Heat-bath dynamics of the paths of a 3-state Markov chain

A doubly infinite sequence of the letters a, b, c is a stationary Markov chain, whose transition matrix is [[2,1,0], [2,0,1], [1,1,1]]/3. At rate 1 each site is redrawn given all the others. Bound the generator's gap Δ in equilibrium.

All bounds are rounded outwards (lower ones down, upper ones up). The percentage width comes from the printed bounds, as does the percentage after “at least”, which is rounded down.

Minus the generator is H = Σhᵢ, with projectors hᵢ = 1 − (conditional average over site i). In each context, with a dot for that site, the odds of a:b:c are
2:1:0 in a·a
4:0:1 in b·a
2:0:1 in b·b
2:2:1 in c·a
1:0:1 in c·b
0:1:1 in c·c
Elsewhere its value is forced.
The moves connect all fillings of 4 or more sites, so only constants are invariant.

Path coupling gives Δ ≥ κ if a one-site difference between two copies always heals faster, by κ, than it spreads. The same update rule extends to forbidden configurations, so the copies may pass through those. The difference heals at rate 1, and spreads at the total variation by which it shifts a neighbour's law. When the site beyond is a, b, c, that is:
difference | left | right | worst total
a/b | 1/3, 2/15, 2/5 | 1/3, 1/3, 1 | 7/5
a/c | 2/3, 4/5, 2/5 | 4/15, 1/2, 1/2 | 13/10
b/c | 1, 2/3, 1/2 | 2/5, 1/6, 1/2 | 3/2
So κ = 1 − 3/2 = −1/2, which fails.

H² is H plus anticommutators, and only nearby ones can be negative. They obey {hᵢ,hⱼ} ≥ −c(hᵢ + hⱼ), with c the largest canonical correlation below 1 between the two sites, given the rest. The leading cases, one for each nonzero value:
context | joint weights | c²
a··a | [[8,4,0], [4,0,1], [0,0,0]] | 11/45
a··b | [[4,0,0], [2,0,1], [0,0,0]] | 4²/(4·3·6·1) = 2/9
b··a | [[8,4,0], [0,0,0], [2,2,1]] | 38/225
b··b | [[4,0,0], [0,0,0], [1,0,1]] | 4²/(4·2·5·1) = 2/5
b··c | [[0,2,0], [0,0,0], [0,1,1]] | 2²/(2·2·3·1) = 1/3
c··a | [[4,2,0], [4,0,1], [2,2,1]] | 750x² − 175x + 9 = 0, x = (35 + √145)/300
c··b | [[2,0,0], [2,0,1], [1,0,1]] | 11/60
c··c | [[0,1,0], [0,0,1], [0,1,1]] | 1/2
So c ≤ 0.708: H² ≥ (1 − 2c)H has coefficient −0.416 and fails.

The transfer matrix on a, b, c is [[2,1,0], [2,0,1], [1,1,1]]/3. From (3x + 1)(3x − 1)(x − 1) = 0 its top eigenvalue is 1, with left vector (5, 2, 1) and right (1, 1, 1). So P(aa) = 5/12, P(ab) = 5/24, P(ba) = 1/6, P(bc) = 1/12, P(ca) = 1/24, P(cb) = 1/24, P(cc) = 1/24.

Upper bounds. A test function Σₓe^(ikx)uₓ gives Δ ≤ f/S, its Dirichlet form over its variance, per site. Below, [w] is 1 where the string w occurs and 0 elsewhere. For u = [b] − [c] at k = π, f sums probability × rate × |change|² over one direction of each move that contributes: a(b→a)a 5/36 × 2/3 × 1; b(c→a)a 1/36 × 4/5 × 1; b(c→a)b 1/36 × 2/3 × 1; c(b→a)a 1/36 × 2/5 × 1; c(c→a)a 1/72 × 2/5 × 1; c(c→a)b 1/72 × 1/2 × 1; c(c→b)a 1/72 × 2/5 × 4; c(c→b)c 1/72 × 1/2 × 4. S is the Fourier sum of the covariances at all distances. The best few distinct bounds from each length of string, with k the best multiple of π/2 or π/3 for each u:
u | mean | covariance at distance 0, 1, … | k | S | f | Δ ≤
[b] | 1/4 | 3/16, −1/16, 1/48 | π | 3/8 | 251/2160 | 251/810
[c] | 1/8 | 7/64, 5/192, 7/576 | 0 | 25/128 | 71/1080 | 0.337
[a] − [c] | 1/2 | 1/2, 1/6, 1/18 | 0 | 1 | 79/240 | 79/240
[b] − [c] | 1/8 | 23/64, −19/192, 23/576 | π | 43/64 | 149/720 | 0.309
[ab] | 5/24 | 95/576, −25/576, 5/1728 | π | 155/576 | 17/144 | 68/155
[bc] | 1/12 | 11/144, −1/144, 1/432 | π | 7/72 | 103/2160 | 103/210
[aab] | 5/36 | 155/1296, −25/1296, −25/1296 | π | 145/1296 | 313/4860 | 0.576
[abc] | 5/72 | 335/5184, −25/5184, −25/5184 | π | 355/5184 | 125/3888 | 100/213
Optimizing u on 2, 3, 4, 5, 6 sites (4, 9, 20, 45, 101 parameters, 0.06 s) gives Δ ≤ 0.221, 0.184, 0.1768, 0.1753, 0.1749 at k = π.

Lower bounds. Let εₘ be the least nonzero level of m consecutive terms with the worst fixed boundary. Terms more than 1 apart commute, so their products are ≥ 0, and ‖h‖ ≤ 1. Squaring the block and adding its translates, as Knabe did, then gives Δ ≥ (mεₘ − 1)/(m − 1), which no length below makes positive. A semidefinite program also finds a γ for which H² − γH splits into positive m-term pieces and positive distant products, so Δ ≥ γ.
m | largest matrix | εₘ ≥ | that boundary | unknowns in the program | γ | seconds
2 | 7 | 0.2928 | c…c | 8 | fails (≈ −0.28) | 0.01
3 | 16 | 0.0678 | b…c | 62 | 0.0366 | 0.04
4 | 36 | 0.0207 | a…c | 366 | 0.142 | 0.1
5 | 81 | 0.0250 | a…c | 1983 | 0.1721 | 2
6 | 182 | 0.0280 | a…c | – | not run | 0.04
7 | 409 | 0.0286 | a…c | – | not run | 0.2

So 0.1721 ≤ Δ ≤ 0.1749, a width of 1.6% of the upper bound. The level ε₇ ≤ 0.0287, with ≈0, <1, 2, 11, 31, 39, 17% of its energy on successive terms, lies at least 83% below Δ: the ends put it inside the bulk gap.